Ground state of 22 particles with the Coulomb repulsion 1/r on a spherical cap

22 identical classical particles lie on the part z ≥ −1/2 of the sphere ρ² + z² = 1 (ρ is the distance from the z axis). Each of the 231 pairs adds v = 1/r, with r the straight-line distance. Enclose the lowest energy E₀ over all configurations.

Bounds are rounded outwards (lower ones down, upper ones up). Gaps come from the printed bounds, and shares of the gap are rounded so that they add up.

The tangent in r² at r = 1.45 gives v ≥ 1.0344 − 0.16401r² (rounded outwards). All points lie in a ball of squared radius 1, so Σ_pairs r² ≤ 484, and E₀ ≥ 159.5. A regular 22-gon at ρ = 1 has the distances 0.285, 0.563, 0.831, 1.081, 1.31, 1.511, 1.683, 1.819, 1.919, 1.98, 2. Unrounded, they give v = 3.513, 1.775, 1.204, 0.9248, 0.7635, 0.6616, 0.5944, 0.5497, 0.5211, 0.5051, 0.5000, so E₀ ≤ 247.8.

The best of 600 numerical descents (point group Cs), with its particles grouped by place on the meridian, and with distances and energies from the unrounded positions:
particles | ρ | z | azimuths φ (°) | nearest r | Σv within
1 | 0.0002 | 1 | – | 0.737 | 0
5 | 0.68 to 0.69 | 0.72 to 0.73 | 37 108 180 252 323 | 0.7 to 0.72 | 10.005
8 | 0.98 to 1 | 0.09 to 0.18 | 0 45 89 136 180 224 271 315 | 0.7 to 0.77 | 22.635
8 | 0.866 | −0.5 | 22 68 113 157 203 247 292 338 | 0.65 to 0.66 | 25.916
Pairs between rows add 6.752 (1 with 2), 6.094 (1 with 3), 4.619 (1 with 4), 34.704 (2 with 3), 25.200 (2 with 4), 52.556 (3 with 4). The total, verified and rounded up, gives E₀ ≤ 188.481.

Let K(x, x′) = Σ_m K_m(s, s′) cos m(φ − φ′), s being the place on the meridian. If each K_m is a positive semidefinite form in a few functions of s, then Σ_ij K, with i = j included, is a sum of squares. Subtracting it and sharing the one-body terms among the pairs gives E₀ ≥ 231 min [v − 2K(x, x′) + W(x) + W(x′)] with W = −K(x, x)/21. With functions adapted to the trial configuration above, a semidefinite program picks K at sampled positions, and the minimum is then bounded rigorously on small cells that cover all positions. Its dual, the relaxed optimum, is a pair distribution that no configuration need have. The table gives its (uncertified) particle count and mean z in zones cut midway between the rows above. Gaps are relative to 22a|v′(a)| = 31.3, with a = 0.702 the median nearest distance.
functions for m = 0, 1, … | relaxed optimum | lower bound | gap | seconds
4 2 2 1 | 0.07 at 0.97, 4.86 at 0.85, 6.43 at 0.23, 10.64 at −0.5 | 176.3 | 39% | 4.3
5 3 3 2 1 1 | 1.32 at 0.97, 3.55 at 0.63, 6.5 at 0.38, 10.63 at −0.5 | 183.80 | 15% | 4.9
7 5 5 4 3 2 2 1 | 0.61 at 0.99, 4.2 at 0.78, 7.87 at 0.24, 9.32 at −0.5 | 187.672 | 2.6% | 4.5
9 8 7 6 6 5 4 4 3 2 1 | 0.88 at 1, 5.04 at 0.73, 7.55 at 0.16, 8.53 at −0.5 | 188.346 | 0.43% | 6.8
12 11 10 9 9 8 7 7 6 5 5 4 3 2 1 | 0.91 at 1, 4.96 at 0.73, 7.65 at 0.16, 8.48 at −0.5 | 188.378 | 0.33% | 23

A harmonic costs nothing on a thin ring where its own sum vanishes. On the trial's first row of 8, the unrounded angles give Σ_ij cos m(φ − φ′) = 5×10⁻⁵, 0.001, 0.03, 1×10⁻⁶, 0.07, 0.01, 0.002, 63.59, 0.005, 0.03, 0.37, 9×10⁻⁵, 0.47, 0.03 for m = 1 to 14. Of the best kernel's gap of 0.103 (with shares from unrounded values), 54% is the trial's Σ_ij K, led by m = 0 (30%), m = 5 (9%), m = 8 (7%) and m = 3 (5%). Passing from sampled positions to whole cells loses 20%, and the rest is pairs above the minimum.

The number n of particles with z > cos(9π/16) ≈ −0.195 is 14 in the trial and 13.52 in the best kernel's relaxed optimum. Once n is fixed, pairs with two, one or no particles there can have separate minima. For n = 14 a new kernel gives 91 × 0.824678 + 112 × 0.812139 + 28 × 0.801185 ≥ 188.438. One more kernel is made for n = 0 to 13 together and one for n = 15 to 22 together (58 s in all), and each n takes the best bound from any kernel, the earlier ones included:
n | E, at least
0 to 11 | 188.830
12 | 188.639
13 | 188.437
14 | 188.438
15 | 188.843
16 | 189.336
17 to 22 | 189.779
Bounds above 188.481 rule out all but n = 13 and 14 for a ground state. In all, 188.437 ≤ E₀ ≤ 188.481, a gap of 0.14% against the tangent's 93%.